The spinless Salpeter equation for two quarks of mass 0.5 GeV in the Cornell potential

In the continuum in three dimensions (ħ = c = 1, r in GeV⁻¹), H = 2√(p² + 0.25) + V(r), with V = −0.4/r + 0.15r. Bound the lowest level E for ℓ = 0, 1 and 2. Gaps are relative to the kinetic energy, without the rest mass.

Bounds are rounded outwards (lower ones down, upper ones up). Gaps and other percentages come from the printed numbers.

Two local substitutes for the root give lower bounds. One is Herbst's inequality, which in the sector ℓ is |p| ≥ C/r with C = 2Γ(ℓ/2 + 1)²/Γ(ℓ/2 + ½)². It's applied after √(p² + 0.25) ≥ s|p| + 0.5√(1 − s²) for any s in [0, 1]. The other uses that the square root is operator monotone: for any φ(r), 0.25 + p² ≥ M = 0.25 + φ′ + (2ℓ + 2)φ/r − φ², so H ≥ V + 2√M if M ≥ 0. From above, the root lies below each tangent (0.25 + p² + μ²)/(2μ), which gives a Schrödinger operator, and Ritz's method can take it exactly in momentum space. All bounds are proved in interval arithmetic. Brackets show the gap to the best bound on the other side.

For ℓ = 0, where the kinetic energy is about 0.380 (uncertified):
- With C = 2/π and s = 0.62, V + 1.24C/r ≥ 0.4833, with its minimum at r ≈ 1.6, and the mass adds about 0.7846, so E ≥ 1.267 (87%).
- φ = 0.5/r gives M = 0.25/r² + 0.25 and E ≥ 1.148 (119%), tightest at r ≈ 1.2.
- φ = 0.16/r + 0.233r e^(−0.2r) gives M = 0.1344/r² + 0.25 + 0.62444e^(−0.2r) − 0.0466r e^(−0.2r) − 0.054289r²e^(−0.4r) and E ≥ 1.552 (12%), tightest at r ≈ 0.70 and 3.4.
- φ = 0.042/r + 0.243r e^(−0.2r) + 0.21e^(−r) gives M = 0.040236/r² + 0.25 + 0.708588e^(−0.2r) − 0.0486r e^(−0.2r) − 0.059049r²e^(−0.4r) + 0.40236e^(−r)/r − 0.21e^(−r) − 0.10206r e^(−1.2r) − 0.0441e^(−2r) and E ≥ 1.566 (8.6%), tightest at r ≈ 0.90 and 3.3.
- The best φ solves a Klein–Gordon problem: a validated node count shows 0.25 + p² ≥ max(1.587 − V, 0)²/4, so E ≥ 1.587 (3.1%).
- The nonrelativistic tangent μ = 0.5 adds 1 to the level of p²/0.5 + V, at most 0.6830, so E ≤ 1.683 (25%).
- The tangent μ = 0.68 adds about 1.0476 to the level of p²/0.68 + V, at most 0.5838, so E ≤ 1.632 (12%).
- The radial function e^(−0.53r) has ⟨V⟩ = 1408/6625 ≈ 0.21253 and ⟨p²⟩ = 0.2809, so Jensen's inequality would put its kinetic term below 1.4573. Its momentum density, ∝ p²/(p² + 0.2809)⁴, gives about 1.39350, so E ≤ 1.607 (5.3%).
- Polynomials of 4, 6 and 8 terms times e^(−1.5r) give E ≤ 1.61399, 1.59932 and 1.59878 (1.3 s).
So 1.587 ≤ E ≤ 1.59878, a gap of 3.1%. The last Ritz step gained 4.6% of that.

For ℓ = 1, where the kinetic energy is about 0.463 (uncertified):
- With C = π/2 and s = 0.68, V + 1.36C/r ≥ 1.0206, with its minimum at r ≈ 3.4, and the mass adds about 0.7332, so E ≥ 1.753 (54%).
- φ = 1.5/r gives M = 2.25/r² + 0.25 and E ≥ 1.725 (60%), tightest at r ≈ 3.3.
- φ = 0.04/r + 0.5r/√(4 + r²) gives M = 0.1184/r² + 0.25 + 2.46/√(4 + r²) − 0.25r²/(4 + r²) − 0.5r²/(4 + r²)^(3/2) and E ≥ 1.939 (13%), tightest at r ≈ 4.0.
- φ = 0.9/r + 0.46r/√(4 + r²) − 1.15e^(−0.5r) gives M = 1.89/r² + 0.25 + 1.472/√(4 + r²) − 2.53e^(−0.5r)/r + 0.575e^(−0.5r) − 0.2116r²/(4 + r²) + 1.058r e^(−0.5r)/√(4 + r²) − 0.46r²/(4 + r²)^(3/2) − 1.3225e^(−r) and E ≥ 1.965 (7.8%), tightest at r ≈ 4.7.
- The best φ gives E ≥ 1.9965 (0.99%).
- The nonrelativistic tangent μ = 0.5 adds 1 to the level of p²/0.5 + V, at most 1.10734, so E ≤ 2.1074 (24%).
- The tangent μ = 0.73 adds about 1.07247 to the level of p²/0.73 + V, at most 0.95318, so E ≤ 2.0257 (6.3%).
- The radial function r e^(−0.58r) has ⟨V⟩ = 7693/14500 ≈ 0.53055 and ⟨p²⟩ = 0.3364, so Jensen's inequality would put its kinetic term below 1.53154. Its momentum density, ∝ p⁴/(p² + 0.3364)⁶, gives about 1.48347, so E ≤ 2.0141 (3.8%).
- Polynomials of 4, 6 and 8 terms times r e^(−1.2r) give E ≤ 2.002567, 2.001066 and 2.001063 (1.4 s).
So 1.9965 ≤ E ≤ 2.001063, a gap of 0.99%. The last Ritz step gained under 0.1% of that.

For ℓ = 2, where the kinetic energy is about 0.562 (uncertified):
- With C = 8/π and s = 0.74, V + 1.48C/r ≥ 1.4217, with its minimum at r ≈ 4.7, and the mass adds about 0.6726, so E ≥ 2.094 (37%).
- φ = 2.5/r gives M = 6.25/r² + 0.25 and E ≥ 2.079 (40%), tightest at r ≈ 4.7.
- φ = 0.2/r + 12.5r/(100 + r²) gives M = 0.96/r² + 0.25 + 82.5/(100 + r²) − 181.25r²/(100 + r²)² and E ≥ 2.290 (2.4%), tightest at r ≈ 6.1.
- φ = 0.28/r + 8.9r/(100 + r²) + 11.53r/(400 + r²) gives M = 1.3216/r² + 0.25 + 57.316/(100 + r²) + 74.2532/(400 + r²) − 97.01r²/(100 + r²)² − 205.234r²/((100 + r²)(400 + r²)) − 156.0009r²/(400 + r²)² and E ≥ 2.2961 (1.3%), tightest at r ≈ 3.4 and 6.8.
- The best φ gives E ≥ 2.2998 (0.61%).
- The nonrelativistic tangent μ = 0.5 adds 1 to the level of p²/0.5 + V, at most 1.44487, so E ≤ 2.4449 (26%).
- The tangent μ = 0.78 adds about 1.10051 to the level of p²/0.78 + V, at most 1.22580, so E ≤ 2.3264 (4.7%).
- The radial function r² e^(−0.64r) has ⟨V⟩ = 35279/48000 ≈ 0.73498 and ⟨p²⟩ = 0.4096, so Jensen's inequality would put its kinetic term below 1.62432. Its momentum density, ∝ p⁶/(p² + 0.4096)⁸, gives about 1.58141, so E ≤ 2.3164 (3.0%).
- Polynomials of 4, 6 and 8 terms times r² e^(−r) give E ≤ 2.303283, 2.303210 and 2.303209 (1.5 s).
So 2.2998 ≤ E ≤ 2.303209, a gap of 0.61%. The last Ritz step gained under 0.1% of that.

The step from ℓ = 0 to ℓ = 1 is therefore between 0.397 and 0.415 GeV.